Electrons at fillings 1/4, 3/8 and 4/5 of the n = 1 Landau level, with Rytova–Keldysh screening

Spin-polarized electrons on the infinite plane are confined to the n = 1 Landau level, with ν particles per flux quantum. Lengths are in magnetic lengths ℓ, and energies in e²/ℓ. The sheet is polarizable, with screening length 0.5. The pair potential is v(r) = ∫₀^∞ exp(−z) dz/√(r² + 0.25z²), with transform v̂(k) = 2π/(k(1 + 0.5k)). The level's form factor is F = 1 − (1/2)x, with x = k². We bound ε, the least interaction energy per particle less the uniform mean field, in this projected model.

Bounds are rounded outwards: lower ones and their terms down, and upper ones (the trial states' energies) up. Gaps and percentages come from the printed numbers.

The guiding centres Rⱼ have a structure factor s = ⟨|Σⱼ exp(ik·Rⱼ)|²⟩/N ≥ 0, averaged over angles and without the mean density's peak. Write x = k² and [f] = ∫s f exp(−x/2) dx. A particle has on average aₘ = 2ν − 2(−1)ᵐ + [Lₘ] ≥ 0 partners of relative angular momentum m, with Laguerre's Lₘ(x). The statistics make aₘ = 0 for even m. Pairs of holes can't be negative in number either, so aₘ ≥ 8 − 4/ν for odd m. With U = (1 − (1/2)x)² v̂/(4π), ε = ε₀ + [U]/2, where ε₀ = −½∫U exp(−x/2) dx = −0.340208, rounded down. Since s ≥ 0, any W ≤ U has [W] ≤ [U]. A certificate is a W whose moment the constraints bound from below. Interval arithmetic proves each inequality for all x > 0.

Those are the pair constraints. For three-fermion operators O, ⟨O†O + OO†⟩ ≥ 0 gives matrix conditions on the same unknowns. T2 is for a pair with odd m and a hole with angular momentum j about it, up to some m + j. Its diagonal is aₘ/4 + [ψ] ≥ 1, where ψ = 2(i!/(i + l)!) xˡ Lᵢ⁽ˡ⁾(x)² exp(−x/2), i = min(m, j) and l = |m − j|. T1 is for three particles, up to some total angular momentum, and starts with 3a₁ + a₃ ≥ 16 − 16/(3ν).

ν = 1/4. Use T2 for m = 1 and j = 2, with ψ = x(2 − x)² exp(−x/2).
W = 0.0413L₀ + 0.00555L₁ + 0.0345L₂ + 0.0039L₃ + 0.0222ψ = 0.08525 − 0.08625x + 0.0462x²/2 − 0.0039x³/6 + 0.0222ψ ≤ U

x | 0.5 | 1 | 2 | 4 | 7.2 | 11.5 | 15
U | 0.2939 | 0.0833 | 0 | 0.1250 | 0.5379 | 1.234 | 1.857
W | 0.0673 | 0.0349 | −0.0001 | 0.1163 | 0.5372 | 1.233 | 1.826

So [W] = 0.1549 − 0.1705ν + 0.0039a₃ + 0.0222(a₁/4 + [ψ] − 1), and ε ≥ −0.34021 + 0.05613 = −0.28408.

ν = 3/8. Use T2 for m = 1 and j = 2, with ψ = x(2 − x)² exp(−x/2). The optimum with pair constraints alone violates it, with a₁/4 + [ψ] = 0.727.
W = 0.041L₀ + 0.0059L₁ + 0.034L₂ + 0.0037L₃ + 0.0236ψ = 0.0846 − 0.085x + 0.0451x²/2 − 0.0037x³/6 + 0.0236ψ ≤ U

x | 0.5 | 1 | 1.9 | 4 | 6.7 | 12.8
U | 0.2939 | 0.0833 | 0.0005 | 0.1250 | 0.4650 | 1.461
W | 0.0683 | 0.0358 | 0.0004 | 0.1170 | 0.4644 | 1.456

So [W] = 0.1544 − 0.1692ν + 0.0037a₃ + 0.0236(a₁/4 + [ψ] − 1), and ε ≥ −0.34021 + 0.04547 = −0.29474.

ν = 4/5.
W = 0.1313L₀ + 0.0543L₁ + 0.0765L₂ + 0.0279L₃ + 0.0094L₄ + 0.0027L₅ = 0.3021 − 0.3421x + 0.2436x²/2 − 0.0925x³/6 + 0.0229x⁴/24 − 0.0027x⁵/120 ≤ U

x | 0.5 | 1 | 1.5 | 2 | 4 | 5.7 | 10 | 13.8
U | 0.2939 | 0.0833 | 0.0158 | 0 | 0.1250 | 0.3267 | 0.9801 | 1.640
W | 0.1596 | 0.0673 | 0.0156 | −0.0037 | 0.1171 | 0.3262 | 0.9361 | 1.605

So [W] = 0.03594 + 0.0543(a₁ − 3) + 0.0279(a₃ − 3) + 0.0027(a₅ − 3), and ε ≥ −0.340208 + 0.017970 = −0.322238.

Upper bounds come from Hartree–Fock states. Uniform occupation gives νε₀, and each density wave adds its direct energy less its exchange.

State | ν = 1/4 | ν = 3/8 | ν = 4/5
uniform occupation | −0.0850 | −0.1275 | −0.27216
stripes | −0.2320 (period 5.3) | −0.2573 (period 5.1) | −0.30959 (period 5.5)
triangular Wigner crystal | −0.2564 | −0.2641 | −0.31735 (of holes)
triangular crystal of 2-particle bubbles | −0.2319 | −0.2661 | −0.30650 (of holes)
triangular crystal of 3-particle bubbles | −0.1857 | −0.2478 | –

Optimized lower bounds follow, first from the pair constraints up to a given m, and last with one group of them left out.

Constraints | ν = 1/4 | ν = 3/8 | ν = 4/5 | Time
s ≥ 0 alone | −0.3403 | −0.3403 | −0.34021 | –
m ≤ 1 | −0.3403 | −0.3403 | −0.34021 | 0.04 s
m ≤ 3 | −0.2853 | −0.2978 | −0.32454 | 0.05 s
m ≤ 5 | −0.2811 | −0.2975 | −0.32215 | 0.06 s
m ≤ 7 | −0.2811 | −0.2970 | −0.32177 | 0.06 s
m ≤ 11 | −0.2807 | −0.2969 | −0.32176 | 0.09 s
m ≤ 15 | −0.2803 | −0.2969 | −0.32171 | 0.1 s
m ≤ 19 | −0.2803 | −0.2969 | −0.32166 | 0.2 s
pairs and T1 to 15 | −0.2803 | −0.2961 | −0.32166 | 0.2 s
pairs and T2 to 4 | −0.2803 | −0.2946 | −0.32166 | 0.1 s
pairs and T2 to 10 | −0.2787 | −0.2893 | −0.32155 | 0.5 s
pairs and T1 to 15 and T2 to 16 | −0.2751 | −0.2867 | −0.32120 | 1.1 s
m ≤ 19 without the statistics' zeros | −0.2807 | −0.2971 | −0.32171 | –
m ≤ 19 without aₘ ≥ 0 | −0.2936 | −0.3014 | −0.32166 | –
m ≤ 19 without hole pairs | – | – | −0.32778 | –

With gaps relative to the best trial state's gain over uniform occupation:
At ν = 1/4, −0.2751 ≤ ε ≤ −0.2564 (11%); T1 and T2 close 22% of the gap that pairs leave.
At ν = 3/8, −0.2867 ≤ ε ≤ −0.2661 (15%); T1 and T2 close 33% of the gap that pairs leave.
At ν = 4/5, −0.32120 ≤ ε ≤ −0.31735 (8.5%); T1 and T2 close 11% of the gap that pairs leave.

The first amplitudes at the relaxations' optima are uncertified, and 0 means under 0.0005.

m | 1 | 3 | 5 | 7
pseudopotential Vₘ | 0.390 | 0.299 | 0.228 | 0.191
ν = 1/4: aₘ with pair constraints | 0 | 0 | 0.60 | 5.27
with T1 and T2 | 0 | 0 | 2.33 | 0.98
in the best trial state | 0.06 | 0.54 | 1.42 | 1.78
ν = 3/8: aₘ with pair constraints | 0.45 | 0 | 5.09 | 1.64
with T1 and T2 | 0.85 | 0.19 | 2.92 | 1.67
in the best trial state | 1.09 | 0.66 | 1.47 | 1.92
ν = 4/5: aₘ with pair constraints | 3.00 | 3.00 | 3.00 | 3.21
with T1 and T2 | 3.00 | 3.00 | 3.08 | 3.29
in the best trial state | 3.00 | 3.04 | 3.18 | 3.35